A two-dimensional exciton with Rashba coupling in both bands

In effective atomic units, H = ½p² + (σ_xp_y − σ_yp_x) + 0.75(τ_xp_y − τ_yp_x) − 1/r describes the relative motion at zero total momentum, with Pauli matrices σ and τ for the two carriers and no exchange. Enclose E, the second level with J_z = L_z + (σ_z + τ_z)/2 = 0 and even parity under x → −x combined with σ_xτ_x, in the 2D continuum.

Bounds, including intermediate ones, are rounded outwards (lower ones down, upper ones up), and each ε up to which W ≥ 0 is proved is rounded down. Gaps and percentages come from the printed numbers.

The mirror parity makes the two helicities equal, so the couplings add. Without the attraction, H₀ has in this sector the lowest band ½p² − √((1.75p_y)² + (1.75p_x)²). Its minimum is at |p| = 1.75, where the energy is E₀ = −1.75²/2 = −49/32. Below, a label (m, spin) stands for its normalized projection on the mirror sector, so that m = 0 with ↑↓ has the spinor (|↑↓⟩ + |↓↑⟩)/√2.

Giving 0.135p² to the attraction puts its second level in this sector, n = 3/2, at −(2/9)/0.27. Then the band of H₀ − 0.135p² starts at −1.75²/1.46 ≥ −2.0977. Together, E ≥ −2.9208.

To prove E ≥ ε, show that H − ε has at most one negative eigenvalue. For a share t of the kinetic energy, write H − ε = [t(p² + λ²)/2 − 1/r] + W. The bracket is diagonal in the Sturmians, which are Coulomb functions with the common exponent λ and ⟨1/r⟩ = 1. Its entries are tλn − 1, with n = radial nodes + |m| + ½, so only the first few are negative. If W ≥ 0, then W ≥ WP(PWP)⁻¹PW for any projector P (Aronszajn), and with P on a few Sturmians that leaves a finite matrix.

Now P takes all Sturmians with n ≤ N. The upper bound is Rayleigh–Ritz's in the same shells, with its own λ, and both are checked in interval arithmetic.
N | functions | λ | t | lower | upper | gap/binding | seconds, given λ
3/2 | 3 | 2.2 | 0.22 | −2.50 | −0.2 | 5.7 | 0.008
5/2 | 5 | 2.1 | 0.18 | −2.27 | −1.35 | 2.3 | 0.008
9/2 | 9 | 2.1 | 0.13 | −2.07 | −1.80 | 0.67 | 0.008
13/2 | 13 | 2.1 | 0.11 | −1.974 | −1.901 | 0.18 | 0.008
19/2 | 19 | 2.1 | 0.103 | −1.9368 | −1.9288 | 0.020 | 0.01
27/2 | 27 | 2.1 | 0.102 | −1.93261 | −1.93228 | 8.2e-4 | 0.01
39/2 | 39 | 2.1 | 0.102 | −1.93244503 | −1.9324431 | 4.8e-6 | 0.01
55/2 | 55 | 2.1 | 0.1 | −1.9324441534 | −1.9324441516 | 4.5e-9 | 0.01
The binding energy obeys 0.4011941516 ≤ E₀ − E ≤ 0.4011941534, and relative gaps use its lower end. The earlier lower bound falls short of the best upper one by 246% (shared kinetic energy).

At N = 27/2 and λ = 2.1, a small t leaves more Sturmians with tλn < 1, and a large t makes W ≥ 0 fail sooner:
t | 1/(tλ) | W ≥ 0 is proved up to ε = | lower
0.01 | 47.6 | −1.5688 | none found
0.03 | 15.9 | −1.6448 | none found
0.06 | 7.94 | −1.7613 | −1.93340
0.102 | 4.67 | −1.9301 | −1.93261
0.2 | 2.38 | −2.3551 | −2.356

The best Ritz function's moments (uncertified) are ⟨1/r⟩ ≈ 0.712, ⟨r⟩ ≈ 1.92, ⟨σ_xp_y − σ_yp_x⟩ ≈ −1.80, ⟨τ_xp_y − τ_yp_x⟩ ≈ −1.80 and ⟨σ·τ⟩ ≈ 1.00. The weights of abs(m) = 0 and 1 are 0.5148 and 0.4852.

Other levels, bounded the same way:
sector | level | lower | upper | level − E ≥ | ≤
J_z = 0, odd mirror parity | 1 | −2.06180 | −2.06179 | −0.12936 | −0.12934
J_z = 1 | 1 | −3.72931 | −3.72930 | −1.79687 | −1.79685
J_z = 2 | 1 | −2.22890 | −2.22889 | −0.29646 | −0.29644
J_z = 0, even mirror parity | 1 | −4.40352 | −4.40351 | −2.47108 | −2.47106

Varying a factor on the coupling:
factor | E₀ | binding at least | at most
0.3 | −0.1378 | 0.28901 | 0.28902
0.7 | −0.7503 | 0.36716 | 0.36717
1 | −49/32 | 0.40119 | 0.40120
1.4 | −3.00125 | 0.42936 | 0.42937